The ground-state spin of Ni₁₃ as a ring of 13

All 13 sites are Ni²⁺ (s = 1). H = Σ J Sᵢ·Sⱼ over 13 bonds (model values, cm⁻¹):
J = 12 on 1–2, 1–13, 2–3, 3–4, 4–5, 5–6, 6–7, 7–8, 8–9, 9–10, 10–11, 11–12, 12–13
Without diagonalizing, which total spin from 0 to 13 has the least energy E(S)? M is the total Sᶻ.

Bounds are rounded outwards (lower ones down, upper ones up) unless marked “about”. Differences and the percentage come from the printed bounds.

Lieb–Mattis fails on the loop 1–2–3–4–5–6–7–8–9–10–11–12–13–1, with its 13 antiferromagnetic bonds. A best collinear state turns 2, 4, 6, 8, 10, 12 down and frustrates 1–13, for an energy −156 + 2×12 = −132 and |M| = 1. A matrix-product state certifies E(0) ≤ −218.03. Any sector with a lower bound above that is out.

Split H − 24M into solvable pieces and their symmetry images, whose minima add up to a lower bound. S(A) sums the spins on the sites A, and a ⊗ b → c gives the sizes of two spins and of their sum. M′ is a piece's own M:
  12 S₁·S₂ − 12M′ is least at 1 ⊗ 1 → 0: 12×(−2) − 12×0 = −24 [13 images]
The pieces' fields total 2×12 = 24 on every site. The sum is −13×24 = −312, so at M = S, E(S) ≥ −312 + 24S. That reaches −218.03 at S ≈ 3.92, and excludes S ≥ 4.

A moment bound minimizes ⟨H⟩ requiring only ⟨O†O⟩ ≥ 0 for spin polynomials O of a given degree (at degree 3, scalars and vectors on connected sites), and that S² acts as S(S+1) in the moments used. Optimality adds two facts about a sector's lowest state: ⟨[H, Sᵢ·Sⱼ×Sₖ]⟩ = 0, and ⟨[O, [H, O]]⟩ ≥ 0 for O = Σ c Sᵢ·Sⱼ. Certified bounds on E(S) (costs are for S = 0), with a dash where one wasn't run:
S | multiplets | degree 1 (6 moments, <0.1 s) ≥ | degree 2 (153, 0.1 s) ≥ | + optimality (153, 0.1 s) ≥ | + degree 3 (249, 0.2 s) ≥ | trial ≤
0 | 11,298 | −302.94 | −220.41 | −219.87 | −218.79 | −218.03
1 | 30,537 | −299.30 | −216.68 | −215.94 | −214.67 | −210.18
2 | 41,262 | −292.02 | −208.70 | – | – | –
3 | 42,042 | −281.11 | −196.04 | – | – | –
4 | 35,178 | −266.55 | −178.67 | – | – | –
The spins not listed are already excluded.

Degree 1 removes none; degree 2 removes S = 1, 2 and 3. E(0) is enclosed to 0.76 cm⁻¹ (0.35% of 218.03). So the ground state has S = 0, and not the collinear 1. The lowest level of another spin lies between −214.67 + 218.03 = 3.36 and −210.18 + 218.79 = 8.61 cm⁻¹ higher. In H − hM, no higher spin crosses before h = 3.36 cm⁻¹, about 3.6 T at g = 2 (0.9337 cm⁻¹ per tesla).

Uncertified, symmetrized ⟨Sᵢ·Sⱼ⟩ at S = 0 in the last relaxation (trial state in brackets), for one bond of each symmetry class: −1.40 (−1.40) on 1–2.